Sharing out the kinetic energy in H₆⁵⁺ as a triangle with spokes

Nuclei 1–3 (charge 1) are at height z = 0, 0.72 from the z axis, at azimuths 0°, 120° and 240°; nuclei 4–6 (charge 1) are at height z = 0, 1.44 from the z axis, at azimuths 0°, 120° and 240°. They are held fixed. An electron in ℝ³, at distances r₁, …, r₆ from them, has H = −½Δ − 1/r₁ − … − 1/r₆ in atomic units. How well do fragments of fewer than 6 nuclei bound its ground energy E from below?

Bounds are rounded outwards (lower ones down, upper ones up). Gaps, and the percentages of them closed, come from the printed bounds.

The point group D₃h makes the sites within {1–3} and {4–6} equivalent. The distances are
site | to 1 | to 2 | to 3 | to 4 | to 5 | to 6
1 | 0 | 1.25 | 1.25 | 0.72 | 1.90 | 1.90
4 | 0.72 | 1.90 | 1.90 | 0 | 2.49 | 2.49

If H is an average of Hamiltonians with charges on fewer sites, E is at least the average of their ground energies, since H's ground state is a trial state for each of these fragments. If each fragment's weight is shared among its images under D₃h, it's enough to match the total charges 3 on {1–3} and 3 on {4–6}. Single atoms do best with charge 6 each and the weights 1/2 and 1/2, which gives E ≥ −18. For more sites, a search with linear programs picks weights, and charges in steps of 0.5. Pairs are certified in spheroidal coordinates, larger fragments by Birman–Schwinger.

With nearest-neighbour pairs:
−½Δ − 3/r₁ − 3/r₄ (sites 0.72 apart) ≥ −9.580, weight 1
Its images average to H, so E ≥ −9.580.

With all pairs:
−½Δ − 3/r₁ − 3/r₅ (sites 1.90 apart) ≥ −6.208, weight 1
Its images average to H, so E ≥ −6.208.

With triples:
−½Δ − 2/r₁ − 2/r₂ − 2/r₆ (sites 1.25, 1.90, 1.90 apart) ≥ −5.116, weight 1/2
−½Δ − 2/r₁ − 2/r₅ − 2/r₆ (sites 1.90, 1.90, 2.49 apart) ≥ −4.335, weight 1/2
The charges add up: (1/2)(4) + (1/2)(2) = 3 on {1–3}; (1/2)(2) + (1/2)(4) = 3 on {4–6}. So E ≥ −(1/2)(5.116) − (1/2)(4.335) ≥ −4.726.

With quadruples:
−½Δ − 0.5/r₁ − 1.5/r₂ − 1.5/r₃ − 1.5/r₄ (sites 1.25, 1.25, 0.72, 1.25, 1.90, 1.90 apart) ≥ −3.961, weight 1/6
−½Δ − 1/r₁ − 1.5/r₂ − 1/r₄ − 1.5/r₆ (sites 1.25, 0.72, 1.90, 1.90, 1.90, 2.49 apart) ≥ −3.604, weight 1/6
−½Δ − 1/r₁ − 2/r₂ − 1.5/r₄ − 2/r₆ ≥ −5.004, weight 2/3
The charges add up: (1/6)(3.5) + (1/6)(2.5) + (2/3)(3) = 3 on {1–3}; (1/6)(1.5) + (1/6)(2.5) + (2/3)(3.5) = 3 on {4–6}. So E ≥ −(1/6)(3.961) − (1/6)(3.604) − (2/3)(5.004) ≥ −4.597.

All 6 nuclei together, with 18 Sturmian shells each, give −4.4163 ≤ E ≤ −4.4149 in 2.3 s. Gaps are measured from −4.4149.
fragments | site sets tried | lower | gap/(−E) | previous gap closed | added time
atoms | 2 | −18 | 308% | – | –
nearest-neighbour pairs | 1 | −9.580 | 117% | 62% | 80 ms
all pairs | 4 | −6.208 | 41% | 65% | 0.2 s
triples | 6 | −4.726 | 7.0% | 83% | 8.6 s
quadruples | 4 | −4.597 | 4.1% | 41% | 19 s

By weight, the chosen pairs are 1.90 apart, against 1.65 over all 15 pairs. Searching again without one pair and its equivalents takes −6.208 to −6.563 for {1,5}. The pair bound lets each fragment choose its own state, with these uncertified moments:
state | ⟨−½Δ⟩ | ⟨1/r⟩ at 1–3 | ⟨1/r⟩ at 4–6
{1,5}, charges 3, 3 | 4.08 | 1.71 | 1.71
all 6 | 1.2 | 1.14 | 0.743
On average they pay 4.08 of kinetic energy for 10.3 of attraction, where the real state pays 1.2 for 5.6.

The nuclei repel by at least 10.92, so the −9.580 from nearest-neighbour pairs, unlike the atoms' bound, puts this geometry above −0.5, the energy of hydrogen and 5 distant bare nuclei.